A one-dimensional cluster A₃BC with contact forces

The real line holds three bosons A of mass 1, one particle B of mass 3 and one particle C of mass 9. H = Σpᵢ²/2mᵢ + Σgᵢⱼδ(xᵢ − xⱼ) over ten pairs (ħ = 1), where g(AA) = −1, g(AB) = −1, g(AC) = −4 and g(BC) = −2. Is A₃BC stable, and where is the bottom E of its spectrum?

Decimal bounds, including those on the margin of stability, are rounded outwards (lower ones down, upper ones up). Percentages come from the printed bounds.

A pair of reduced mass μ has the cusp exp(−κ|x|), with κ = −μg: κ(AA) = 1 × 1/2 = 1/2, κ(AB) = 1 × 3/4 = 3/4, κ(AC) = 4 × 9/10 = 18/5 and κ(BC) = 2 × 9/4 = 9/2. So A₂ is bound at −½ × 1/2 × 1 = −1/4, AB is bound at −½ × 3/4 × 1 = −3/8, AC is bound at −½ × 18/5 × 4 = −36/5 and BC is bound at −½ × 9/2 × 2 = −9/2.

Hall–Post: the internal kinetic energy is the sum of the pairs' relative ones with weights (mᵢ + mⱼ)/15, and each weight divides that pair's energy. That gives E ≥ −3 × (1/4)/(2/15) − 3 × (3/8)/(4/15) − 3 × (36/5)/(2/3) − (9/2)/(4/5) = −7659/160 ≥ −47.8688.

Barta: E is at least the least Hψ/ψ of any positive ψ. The product ψ of the ten cusps cancels every δ, and decays in each gap at the rate a = Σκ of the pairs spanning it. With vᵢ = −∂ᵢ ln ψ/mᵢ, the ten orderings up to reflection have
ordering | a | v | Hψ/ψ = −Σ½mv² | probability
AAABC | 107/20, 97/10, 261/20, 153/10 | −107/20, −87/20, −67/20, −3/4, 17/10 | −17293/400 | 0.0514
AAACB | 107/20, 97/10, 261/20, 27/4 | −107/20, −87/20, −67/20, 7/10, 9/4 | −15673/400 | 0.1164
AABAC | 107/20, 97/10, 269/20, 153/10 | −107/20, −87/20, −5/4, −37/20, 17/10 | −16333/400 | 0.0498
AABCA | 107/20, 97/10, 269/20, 107/20 | −107/20, −87/20, −5/4, 9/10, 107/20 | −17629/400 | 0.1425
AACAB | 107/20, 97/10, 53/5, 27/4 | −107/20, −87/20, −1/10, 77/20, 9/4 | −15529/400 | 0.1434
AACBA | 107/20, 97/10, 53/5, 107/20 | −107/20, −87/20, −1/10, 7/4, 107/20 | −17089/400 | 0.1809
ABAAC | 107/20, 53/5, 269/20, 153/10 | −107/20, −7/4, −57/20, −37/20, 17/10 | −15073/400 | 0.0456
ABACA | 107/20, 53/5, 269/20, 107/20 | −107/20, −7/4, −57/20, 9/10, 107/20 | −16369/400 | 0.1304
ACAAB | 107/20, 269/20, 53/5, 27/4 | −107/20, −9/10, 57/20, 77/20, 9/4 | −14809/400 | 0.1034
BAAAC | 27/4, 53/5, 269/20, 153/10 | −9/4, −77/20, −57/20, −37/20, 17/10 | −13513/400 | 0.0362
The least value, in AABCA, proves E ≥ −17629/400 = −44.0725. The probabilities go as 1/Πa, and averaging with their unrounded values gives E ≤ −40.4984.

The v need not be a gradient. Squaring ∂ᵢ + mᵢvᵢ proves E ≥ −max Σ½mv² whenever the separation speeds of two neighbours, before and after their exchange, add up to at least −2g: 2 for AA, 2 for AB, 8 for AC and 4 for BC. The optimum rounds to this, with v reversed and negated in mirror images.
ordering | v | Σ½mv²
AAABC | −5.26, −4.26, −3.26, −0.62, 1.62 | 40.6078
AAACB | −5.39, −4.39, −3.39, 0.66, 2.42 | 40.65295
AABAC | −5.21, −4.21, −1.36, −2, 1.73 | 40.67655
AABCA | −5.15, −4.15, −1.21, 0.87, 5.14 | 40.6845
AACAB | −5.35, −4.35, −0.19, 3.76, 2.53 | 40.6051
AACBA | −5.27, −4.27, −0.11, 1.81, 5.04 | 40.6723
ABAAC | −5.17, −2.08, −2.93, −1.93, 1.8 | 40.58895
ABACA | −5.1, −1.95, −2.89, 0.95, 5.22 | 40.57025
ACAAB | −5.29, −1.03, 2.81, 3.81, 2.66 | 40.5856
BAAAC | −2.77, −3.86, −2.86, −1.86, 1.88 | 40.68355
In AACBA, for instance, AA has 2 × 1 = 2, AC has 4.16 + 3.84 = 8 with ACABA, CB has 1.92 + 2.08 = 4 with AABCA and BA has 3.23 − 1.23 = 2 with AACAB. Hence E ≥ −40.6845.

For an upper bound, let the rate in a gap depend freely on the two groups that it separates: a = 5.2 for A–A₂BC, 7.3 for B–A₃C, 15.6 for C–A₃B, 9.6 for A₂–ABC, 10.9 for AB–A₂C, 13.7 for AC–A₂B and 13 for BC–A₃.
ordering | probability, rounded to sum to 1 | v | Σ½mv² | contacts Σga
AAABC | 0.0532 | −5.2, −4.4, −3.4, −13/15, 26/15 | 43.63 | −5.2 − 9.6 − 13 − 31.2 = −59
AAACB | 0.1138 | −5.2, −4.4, −3.4, 19/30, 73/30 | 39.67 | −5.2 − 9.6 − 52 − 14.6 = −81.4
AABAC | 0.0505 | −5.2, −4.4, −41/30, −1.9, 26/15 | 41.33 | −5.2 − 9.6 − 13.7 − 62.4 = −90.9
AABCA | 0.1515 | −5.2, −4.4, −41/30, 17/18, 5.2 | 43.54 | −5.2 − 9.6 − 27.4 − 20.8 = −63
AACAB | 0.1357 | −5.2, −4.4, −13/90, 3.6, 73/30 | 38.66 | −5.2 − 38.4 − 43.6 − 7.3 = −94.5
AACBA | 0.1905 | −5.2, −4.4, −13/90, 1.9, 5.2 | 42.23 | −5.2 − 38.4 − 21.8 − 5.2 = −70.6
ABAAC | 0.0445 | −5.2, −1.9, −2.8, −1.9, 26/15 | 38.18 | −5.2 − 10.9 − 13.7 − 62.4 = −92.2
ABACA | 0.1335 | −5.2, −1.9, −2.8, 17/18, 5.2 | 40.39 | −5.2 − 10.9 − 54.8 − 20.8 = −91.7
ACAAB | 0.0951 | −5.2, −17/18, 2.8, 3.6, 73/30 | 36.82 | −20.8 − 54.8 − 10.9 − 7.3 = −93.8
BAAAC | 0.0317 | −73/30, −3.6, −2.8, −1.9, 26/15 | 34.61 | −7.3 − 10.9 − 13.7 − 62.4 = −94.3
The unrounded entries give E ≤ −40.5649, and sums of 3, 8 and 24 such functions, with identical particles told apart and then symmetrized, give −40.5775, −40.5890 and −40.5927 (2.5 s).

Against E ≤ −40.5927, relative gaps are 18% for Hall–Post, 8.6% for Barta and 0.10% for the unrounded v, whose bound is −40.6352 (20 ms). Uncertified, the optimum's multipliers (and the trial state) give probability 0.197 (0.192) to AACBA, 0.159 (0.154) to AABCA and 0.130 (0.134) to AACAB, the trial state's three likeliest orderings, while ⟨δ⟩ is 2.58 (2.57) for AA, 3.07 (3.05) for AB, 4.40 (4.40) for AC and 5.76 (5.79) for BC.

The same bound on the fragments gives thresholds of at least −27.9356 for B + A₃C, at least −26.0553 for A + A₂BC, at least −16.8036 for AB + A₂C, at least −14.3426 for A₂ + ABC, at least −8.5349 for AC + A₂B, −11/2 for BC + A₃ and at least −3.1286 for C + A₃B. So A₃BC is stable, by at least 12.6571, or about 31% of |E|.